The Hartree–Fock weight in ZnF, from energy moments

ZnF has a bond of 1.80 Å, with z pointing from Zn to F. Ĥ is the Coulomb Hamiltonian of 7 electrons (32 more are frozen) in 9 orbitals: 9σ² 4π⁴ 10σ¹ of Hartree–Fock (ROHF) in cc-pVTZ, and the 5 virtual combinations with the largest summed exchange integrals with them. Its rounded integrals define a finite-basis problem, not the continuum one. Energies are in mEh, with totals counted from E(ROHF) = −1877.328 Eh. The spin-averaged Fock levels are 9σ −557 (89% on F), 4π −537 (97% on F), 10σ −156 (97% on Zn), 11σ 4819, 5π 4892 and 2δ 5757. Percentages are uncertified weights of orbitals on atoms and, below, of vectors in excitations i → a of the ROHF determinant (only the largest are listed).

ψ is the lowest of 1536 ²A₁ states (in C₂v), with energy E₀. Bound w = |⟨Φ|ψ⟩|², for the ROHF determinant Φ, from its Lanczos coefficients a_k (diagonal) and b_k, which encode its energy moments, and a sharp floor under the second level. Bounds are rounded outwards. Widths are taken from the printed bounds; other table entries, intermediate steps and diagnostics use unrounded values.

As exceptions, (V/D)², the share of the variance and the share of the slack come from the printed numbers.

The second ²A₁ level (99% 9σ → 10σ), rounded down, is β = 292. A verified Cholesky factorization of Ĥ − β plus a rank-one term proves that only ψ lies below it (this step needs the whole matrix, and is not timed below). So w is Φ's whole weight below 292. These are the heaviest excitations in ψ, each with the norm V and mean energy D of its part of ĤΦ, and the first-order weight (V/D)² (all uncertified):
excitation | coupling V | energy D | (V/D)² | weight in ψ
9σ 4π → 11σ 5π | 374 | 10020 | 0.0014 | 0.0012
4π² → 2δ² | 392 | 11635 | 0.0011 | 0.0011
4π² → 5π² | 332 | 9907 | 0.0011 | 0.0010
9σ 4π → 5π 2δ | 303 | 10656 | 0.00081 | 0.00073
9σ² → 11σ² | 178 | 9508 | 0.00035 | 0.00030

Their V² make up 89% of the variance, b₁² = 769.59². With a₁ = 0, Cantelli's inequality gives w ≥ 292²/(292² + 769.59²) ≈ 0.125. Next, a₂ = 10957.01, so the Ritz values are 5478.505 ∓ √(5478.505² + 769.59²) = −53.79 and 11010.80. As E₀ is below the first, averaging (Ĥ − 11010.80)² in Φ gives w ≤ (769.59² + 11010.80²)/11064.59² ≈ 0.996 (Gauss). For the other side, the pivots of the Lanczos matrix minus β start from d₁ = −292, with d₂ = 10957.01 − 292 + 769.59²/292 = 12693.3. Closing the chain with a* = β + b₂²/d₂ = 292 + 1301.05²/12693.3 = 425.4 makes β an eigenvalue, with the levels −77.3, 292 and 11167.6 (Gauss–Radau) and the lowest eigenvector (1, −0.1004, 0.2599). No spectrum with these moments has less weight below β (Chebyshev–Markov–Stieltjes), so w ≥ 1/(1 + 0.1004² + 0.2599²) ≈ 0.927.

Repeating this for 8 steps (10 ms to find a_k and b_k), the lowest levels also enclose E₀ (Lehmann, Ritz). The last column uses the uncertified w = 0.994965:
k | a_k | b_k | d_k | a* | E₀ ≥ | E₀ ≤ | w ≥ | w ≤ | width/(1 − w)
1 | 0 | 770 | −292 | −1736 | −2028.3 | 0 | 0.125 | 1 | 170
2 | 10957 | 1301 | 12693 | 425 | −77.3 | −53.7 | 0.927 | 0.996 | 14
3 | 16375 | 6006 | 15950 | 2554 | −57.2 | −54.2 | 0.9861 | 0.9951 | 1.8
4 | 14091 | 5187 | 11537 | 2624 | −54.89 | −54.38 | 0.9933 | 0.9950 | 0.34
5 | 15723 | 8608 | 13099 | 5948 | −54.57 | −54.40 | 0.99439 | 0.99497 | 0.12
6 | 21188 | 6159 | 15240 | 2781 | −54.441 | −54.409 | 0.99485 | 0.99497 | 0.024
7 | 21749 | 6154 | 18968 | 2288 | −54.4139 | −54.4105 | 0.994951 | 0.994965 | 0.0028
8 | 20663 | 6825 | 18375 | 2827 | −54.4111 | −54.4105 | 0.9949631 | 0.9949650 | 0.00038

At k = 3, 98% of the slack is in the lower bound, whose spectrum puts 0.0090 at 292. The true second level has 2.2×10⁻⁷, and the heaviest excited levels have 0.00078 at 10385 (21% 9σ 4π → 11σ 5π), 0.00078 at 10606 (64% 9σ 4π → 5π 2δ) and 0.0015 at 11695 (84% 4π² → 2δ²), uncertified. Lowering β to 119 or 15 would leave w ≥ 0.961 or 0.822. Knowing E₀ = −54.41 would give Eckart's w ≥ 292/346.41 ≈ 0.842, and Gordon's w ≤ 1/(1 + (54.41/769.59)²) ≈ 0.996, and then [0.9932, 0.9950] at k = 2, [0.99464, 0.99497] at k = 3 and [0.994905, 0.994966] at k = 4.

Varying Zn–F, with new orbitals each time:
Zn–F | b₁ | a₂ | b₂ | β | w ≥ (Cantelli) | w at k = 2 | w later | heaviest excitation
1.60 Å | 726 | 10841 | 1426 | 314 | 0.157 | [0.928, 0.996] | [0.9935, 0.9954] at k = 4 | 0.14% 4π² → 5π²
1.80 Å | 770 | 10957 | 1301 | 292 | 0.125 | [0.927, 0.996] | [0.9933, 0.9950] at k = 4 | 0.12% 9σ 4π → 11σ 5π
2.10 Å | 777 | 10810 | 1408 | 227 | 0.078 | [0.879, 0.995] | [0.9913, 0.9947] at k = 4 | 0.14% 9σ 4π → 11σ 5π
2.40 Å | 772 | 10810 | 1455 | 163 | 0.042 | [0.808, 0.995] | [0.9922, 0.9948] at k = 5 | 0.13% 4π 9σ → 11σ 5π
2.90 Å | 763 | 11072 | 1351 | 82 | 0.011 | [0.671, 0.996] | [0.9935, 0.9951] at k = 6 | 0.11% 4π² → 2δ²